Handy–Bessis bounds for the potential 2/r − 0.25r + 0.1r² (five dimensions, ℓ = 1)

A particle in five dimensions has H = p² + V(r), with V = 2/r − 0.25r + 0.1r² and ħ = 2m = 1. Its angular momentum is ℓ = 1. Bound the lowest level of this sector, E₀.

Bounds, including derived ones, are rounded outwards (lower ones down, upper ones up). Widths come from the printed numbers.

The reduced radial function u obeys −u″ + Uu = Eu, with U = 6r⁻² + 2r⁻¹ − 0.25r + 0.1r², and vanishes at the origin like r³. The lowest state has no node, so μₜ = ∫rᵗ Gu dr, with G = r³, are the moments of a positive measure. For a test function Gh, (H − E)Gh = GR with
  R = −h″ − 6r⁻¹h′ + (0.1r² − 0.25r + 2r⁻¹ − E)h.
At E = E₀, ∫GRu dr = 0. Taking h = rᵗ gives
  0.1μₜ₊₂ − 0.25μₜ₊₁ − Eμₜ + 2μₜ₋₁ − t(t + 5)μₜ₋₂ = 0
With μ₀ = 1, in terms of E, μ₁ and μ₋₁,
  μ₂ = 10E + 2.5μ₁ − 20μ₋₁
  μ₃ = −20 + 25E + 6.25μ₁ + 10Eμ₁ + 10μ₋₁
  μ₄ = 90 + 62.5E + 100E² − 4.375μ₁ + 50Eμ₁ + 25μ₋₁ − 200Eμ₋₁
  μ₅ = (3600 − 3900E + 8000E² + 2865μ₁ + 3000Eμ₁ + 1600E²μ₁ + 7400μ₋₁ − 6400Eμ₋₁)/16

Their Hankel matrix must be positive, also when weighted by r⁻¹. For instance,
  μ₂ − μ₁² = 10E + 2.5μ₁ − 20μ₋₁ − μ₁² ≥ 0
  μ₁μ₃ − μ₂² = −100E² − 20μ₁ − 25Eμ₁ + 400Eμ₋₁ + 10Eμ₁² + 110μ₁μ₋₁ − 400μ₋₁² ≥ 0
Where that fails, some h has R > 0, which the integral above forbids at E₀. At E = 1.6,
  h = r² − 13r + 44.5
  h′ = 2r − 13
  h″ = 2
  R = 0.1r⁴ − 1.55r³ + 6.1r² + 11.675r − 111.2 + 167r⁻¹
R is positive for r > 0, with minimum 0.51 at r ≈ 3.22. As h > 0 too, the local energy E + R/h exceeds E, and E₀ > 1.6 (Barta).
At E = 2,
  h = r⁶ − 40r⁵ + 646r⁴ − 5300r³ + 22500r² − 42700r + 17910
  h′ = 6r⁵ − 200r⁴ + 2584r³ − 15900r² + 45000r − 42700
  h″ = 30r⁴ − 800r³ + 7752r² − 31800r + 45000
  R = 0.1r⁸ − 4.25r⁷ + 72.6r⁶ − 609.5r⁵ + 2137r⁴ + 3997r³ − 66390r² + 253122.5r − 436220 + 292020r⁻¹
R is positive for r > 0, with minimum 10 at r ≈ 4.75. Here h changes sign at r ≈ 0.568 and 6.85. Kept only where h < 0, so that hR < 0, the test function is a trial state of energy below E, so E₀ < 2.
The table has the best bounds found as more moments are used, each with an exactly checked h. Diagonalization guides the search for E. The interval's width is relative to the first excitation energy in this sector, E₁ − E₀ ≈ 1.07.

moments up to | matrix size | E₀ | width | seconds
r² | 2 | ≥ 0.78 | — | 0.03
r⁴ | 3 | ≥ 1.68 | — | 0.03
r⁶ | 4 | [1.82, 2.64] | 0.77 | 0.05
r⁸ | 5 | [1.88, 1.983] | 0.096 | 0.05
r¹⁰ | 6 | [1.945, 1.982] | 0.035 | 0.04
r¹² | 7 | [1.9498, 1.9581] | 0.0078 | 0.07
r¹⁴ | 8 | [1.9529, 1.95430] | 0.0013 | 0.07
r¹⁶ | 9 | [1.95383, 1.95417] | 3.2×10⁻⁴ | 0.08
r²⁰ | 11 | [1.953879, 1.9538912] | 1.1×10⁻⁵ | 0.1
r²⁴ | 13 | [1.95388585, 1.95388633] | 4.5×10⁻⁷ | 0.2
r²⁸ | 15 | [1.95388622, 1.95388624] | 1.9×10⁻⁸ | 0.3

With moments up to r⁸: without the matrix weighted by r⁻¹, only E₀ ≥ 0.89 is found. Any positive factor may multiply both the measure and the test function, which changes the recursion. With moments up to r⁸, and factors scaled to the diagonalized state's size:

factor | E₀ | width
exp(−0.4r) | [1.940, 2.02] | 0.075
exp(−r) | [1.928, 1.963] | 0.033
exp(−2r) | [1.908, 1.964] | 0.052
exp(−0.05r²) | [1.9510, 1.970] | 0.018
exp(−0.1r²) | [1.9528, 1.95416] | 0.0013
exp(−0.3r²) | ≤ 2.06 | —

With the factor exp(−0.1r²),
  R = −h″ + (0.4r − 6r⁻¹)h′ + (0.06r² − 0.25r + 1.4 + 2r⁻¹ − E)h
  0.06μₜ₊₂ − 0.25μₜ₊₁ + [0.2(2t + 7) − E]μₜ + 2μₜ₋₁ − t(t + 5)μₜ₋₂ = 0
At E = 1.95,
  h = r⁴ − 12.7r³ + 20r² + 127r + 450
  h′ = 4r³ − 38.1r² + 40r + 127
  h″ = 12r² − 76.2r + 40
  R = 0.06r⁶ − 1.012r⁵ + 5.425r⁴ − 3.635r³ − 61.15r² + 213.25r − 273.5 + 138r⁻¹
R is positive for r > 0, with minimum 0.21 at r ≈ 3.44. Also h > 0, so E₀ > 1.95.
At E = 1.975,
  h = r⁴ − 100r³ + 5000r² − 28200r − 30000
  h′ = 4r³ − 300r² + 10000r − 28200
  h″ = 12r² − 600r + 10000
  R = 0.06r⁶ − 6.25r⁵ + 326.025r⁴ − 3002.5r³ + 6139r² + 24835r − 109150 + 109200r⁻¹
R is positive for r > 0, with minimum 74 at r ≈ 4.79. Here h changes sign at r ≈ 7.48, so E₀ < 1.975.

moments up to | E₀ with this factor | width | seconds
r² | ≥ 1.83 | — | 0.01
r⁴ | [1.84, 1.979] | 0.13 | 0.03
r⁶ | [1.9513, 1.969] | 0.017 | 0.05
r⁸ | [1.9528, 1.95416] | 0.0013 | 0.05
r¹⁰ | [1.953861, 1.95396] | 9.3×10⁻⁵ | 0.05
r¹² | [1.9538825, 1.9538881] | 5.2×10⁻⁶ | 0.07
r¹⁴ | [1.95388611, 1.95388642] | 2.9×10⁻⁷ | 0.07

Together, these bounds put E₀ in [1.95388622, 1.95388624].

Perturbation theory about the Coulomb potential −6/r, whose lowest state is r³ exp(−r), multiplies that state by 1 + h₁ + h₂ + …, with
  h₁ = (320r − 9r² − 4r³)/240
  h₂ = (461480r² − 32420r³ − 10955r⁴ + 504r⁵ + 80r⁶)/576000
Its partial sums, of the terms as rounded, compare with the best bounds on E₀ as follows.

order | energy term | sum | (sum − nearer bound)/(E₁ − E₀)
0 and 1 | 263/120 ≈ 2.192 | 2.192 | 0.22
2 | −3959/7200 ≈ −0.550 | 1.642 | −0.29
3 | ≈ 1.195 | 2.837 | 0.83
4 | ≈ −7.909 | −5.072 | −6.6
5 | ≈ 95.773 | 90.701 | 83

Let E* be the lowest level for ℓ = 2. With test functions r⁴ exp(−0.1r²) h,
  R = −h″ + (0.4r − 8r⁻¹)h′ + (0.06r² − 0.25r + 1.8 + 2r⁻¹ − E)h
  0.06μₜ₊₂ − 0.25μₜ₊₁ + [0.2(2t + 9) − E]μₜ + 2μₜ₋₁ − t(t + 7)μₜ₋₂ = 0
  μ₂ = (−180 + 100E + 25μ₁ − 200μ₋₁)/6
  μ₃ = (−5700 + 2500E − 695μ₁ + 600Eμ₁ − 200μ₋₁)/36
  μ₄ = (203100 − 201500E + 60000E² − 63575μ₁ + 30000Eμ₁ + 307000μ₋₁ − 120000Eμ₋₁)/216
At E = 2.394,
  h = r⁴ − 11r³ + 150r + 745
  h′ = 4r³ − 33r² + 150
  h″ = 12r² − 66r
  R = 0.06r⁶ − 0.91r⁵ + 3.756r⁴ + 4.334r³ − 58.8r² + 114.65r − 142.53 + 290r⁻¹
R is positive for r > 0, with minimum 0.59 at r ≈ 4.04. Also h > 0, so E* > 2.394.
At E = 2.48,
  h = r² − 5.5r − 13
  h′ = 2r − 5.5
  h″ = 2
  R = 0.06r⁴ − 0.58r³ + 0.715r² + 6.79r − 20.16 + 18r⁻¹
R is positive for r > 0, with minimum 0.25 at r ≈ 5.11. Here h changes sign at r ≈ 7.28, so E* < 2.48.
Moments up to r¹⁴ put E* in [2.40278833, 2.40278856], and E* − E₀ in [0.44890209, 0.44890234].